Contact forces on a line: energy bounds for ABC with masses 3 : 2 : 1

Particles on a continuous line, at zero total momentum, have H = Σpᵢ²/2mᵢ − Σgᵢⱼ δ(xᵢ − xⱼ), with ħ = 1, masses m_A = 3, m_B = 2 and m_C = 1, and couplings g_AC = 4, g_BC = 4 and g_AB = 1, 2 or 5. Bound the bottom E of the spectrum of ABC, and test its stability.

Bounds given as decimals are rounded outwards (lower ones down, upper ones up), and decimal values of ε down. Percentages come from the printed numbers.

Pairs. If the kinetic energy is shared out as Σaᵢⱼpᵢⱼ², with pᵢⱼ conjugate to xᵢ − xⱼ, each attractive pair contributes at least −g²/4a. With μ the reduced mass, the naive a = 1/(4μ) drops the pairs' overall motion, and Hall and Post's a = (mᵢ + mⱼ)/(2μΣm) does not. Their optimized version also mixes spectators' momenta into each pᵢⱼ (particles are numbered alphabetically). Percentages are gaps to the best upper bound, relative to its size.
For g_AB = 1, the attractive pairs AB, AC and BC get a = (5/24, 1/3, 3/8) and E ≥ −6/5 − 12 − 32/3 = −358/15 (59%), or a = (25/72, 4/9, 3/8) and E ≥ −18/25 − 9 − 32/3 = −1529/75 (36%). With p₁₂ = (p₁ − p₂)/2 + (3/44)p₃, p₁₃ = (p₁ − p₃)/2 + (1/40)p₂ and p₂₃ = (p₂ − p₃)/2 − (1/23)p₁, the shares can be a = (0.1320, 0.5247, 0.5627), rounded down, and E ≥ −16.63 (11%).
For g_AB = 2, the attractive pairs AB, AC and BC get a = (5/24, 1/3, 3/8) and E ≥ −24/5 − 12 − 32/3 = −412/15 (50%), or a = (25/72, 4/9, 3/8) and E ≥ −72/25 − 9 − 32/3 = −1691/75 (23%). With p₁₂ = (p₁ − p₂)/2 + (1/14)p₃, p₁₃ = (p₁ − p₃)/2 + (1/10)p₂ and p₂₃ = (p₂ − p₃)/2 + (1/34)p₁, the shares can be a = (0.2282, 0.4842, 0.5011), rounded down, and E ≥ −20.63 (13%).
For g_AB = 5, the attractive pairs AB, AC and BC get a = (5/24, 1/3, 3/8) and E ≥ −30 − 12 − 32/3 = −158/3 (55%), or a = (25/72, 4/9, 3/8) and E ≥ −18 − 9 − 32/3 = −113/3 (11%). With p₁₂ = (p₁ − p₂)/2 + (1/16)p₃, p₁₃ = (p₁ − p₃)/2 + (4/15)p₂ and p₂₃ = (p₂ − p₃)/2 + (7/32)p₁, the shares can be a = (0.36336, 0.38638, 0.40792), rounded down, and E ≥ −37.36 (10%).

Orderings. Cut space into the orderings of the particles, and split each contact's g into shares y and y′ for the two orderings that meet there. In one ordering, give the particles numbers u that step up by y from left to right. Completing the squares |∂ᵢΨ + 2mᵢuᵢΨ|², with Σmu shifted to 0, absorbs those shares and leaves the energy ε = −2[Σmu² − (Σmu)²/Σm], so E ≥ min ε. One choice is y = g/2. Another is Barta's, 2mᵢuᵢ = −∂ᵢ ln ψ for ψ = exp(−Σκᵢⱼ|xᵢ − xⱼ|) with κ = μg, and then ε is ψ's local energy. Mirror images are counted together.
For g_AB = 1, κ = 6/5 (AB), 3 (AC) and 8/3 (BC).
ordering | ε for y = g/2 | 2mu from ψ | its ε
ABC | −113/12 | −21/5, −22/15, 17/3 | −293/15
ACB | −116/3 | −21/5, 1/3, 58/15 | −101/15
BAC | −26/3 | −58/15, −9/5, 17/3 | −61/3
Halving is limited by ACB, where u = (0, 2, 4) and E ≥ −2[36 − 10²/6] = −116/3 (157%). Barta's choice is limited by BAC, and gives E ≥ −61/3 (35%).
For g_AB = 2, κ = 12/5 (AB), 3 (AC) and 8/3 (BC).
ordering | ε for y = g/2 | 2mu from ψ | its ε
ABC | −41/3 | −27/5, −4/15, 17/3 | −314/15
ACB | −116/3 | −27/5, 1/3, 76/15 | −34/3
BAC | −12 | −76/15, −3/5, 17/3 | −338/15
Halving is limited by ACB, where u = (0, 2, 4) and E ≥ −2[36 − 10²/6] = −116/3 (111%). Barta's choice is limited by BAC, and gives E ≥ −338/15 (23%).
For g_AB = 5, κ = 6 (AB), 3 (AC) and 8/3 (BC).
ordering | ε for y = g/2 | 2mu from ψ | its ε
ABC | −425/12 | −9, 10/3, 17/3 | −97/3
ACB | −116/3 | −9, 1/3, 26/3 | −97/3
BAC | −30 | −26/3, 3, 17/3 | −109/3
Halving is limited by ACB, where u = (0, 2, 4) and E ≥ −2[36 − 10²/6] = −116/3 (14%). Barta's choice is limited by BAC, and gives E ≥ −109/3 (7.2%).

Best shares. Maximizing min ε, with y + y′ ≥ g at each contact, is a convex problem, whose solution is rounded here. The last column compares its multipliers with the orderings' probabilities in the best one-term trial state, each rounded so that they add up to 1. For g_AB = 1:
ordering | y | ε | probability
ABC | 0.36, 2.79 | −15.38 | 0.337 / 0.308
ACB | 1.31, 1.21 | −15.40 | 0.289 / 0.356
BAC | 0.64, 2.69 | −15.45 | 0.374 / 0.336
So E ≥ −15.45, and with six decimals in y, E ≥ −15.41 (2.5%, 0.05 s).
For g_AB = 2:
ordering | y | ε | probability
ABC | 0.88, 2.63 | −18.49 | 0.341 / 0.327
ACB | 1.4, 1.37 | −18.56 | 0.279 / 0.321
BAC | 1.12, 2.6 | −18.50 | 0.380 / 0.352
So E ≥ −18.56, and with six decimals in y, E ≥ −18.51 (0.98%, 0.02 s).
For g_AB = 5:
ordering | y | ε | probability
ABC | 2.418, 2.003 | −33.92 | 0.363 / 0.369
ACB | 1.755, 1.997 | −33.90 | 0.236 / 0.240
BAC | 2.582, 2.245 | −33.91 | 0.401 / 0.391
So E ≥ −33.92, and with six decimals in y, E ≥ −33.907 (0.038%, 0.02 s).

Upper bounds. The state exp(−Σ c × gap between neighbours) is continuous if each rate c depends only on the two groups that the gap separates, and an ordering then has weight Π1/c, as does its mirror image.
For g_AB = 1, ψ has c = 21/5 (A|BC), 58/15 (B|AC) and 17/3 (C|AB), and the weighted mean of its ε gives E ≤ −14.49. Rates (4.9, 4.5, 5.2) give −14.87, and a sum of six such terms gives −15.03 (1.0 s).
For g_AB = 2, ψ has c = 27/5 (A|BC), 76/15 (B|AC) and 17/3 (C|AB), and the weighted mean of its ε gives E ≤ −18.09. Rates (5.8, 5.4, 5.3) give −18.25, and a sum of six such terms gives −18.33 (1.3 s).
For g_AB = 5, ψ has c = 9 (A|BC), 26/3 (B|AC) and 17/3 (C|AB), and the weighted mean of its ε gives E ≤ −33.87. Rates (9.1, 8.6, 5.6) give −33.886, and a sum of six such terms gives −33.894 (0.6 s).

Result. The same method bounds the fragments, whose energies are the break-up thresholds. For g_AB = 1, −15.41 ≤ E ≤ −15.03. The thresholds obey E(AC) ≥ −6, E(BC) ≥ −16/3 and E(AB) ≥ −3/5, so ABC is stable by at least 9.0. For g_AB = 2, −18.51 ≤ E ≤ −18.33. The thresholds obey E(AC) ≥ −6, E(BC) ≥ −16/3 and E(AB) ≥ −12/5, so ABC is stable by at least 12. For g_AB = 5, −33.907 ≤ E ≤ −33.894. The thresholds obey E(AB) ≥ −15, E(AC) ≥ −6 and E(BC) ≥ −16/3, so ABC is stable by at least 18.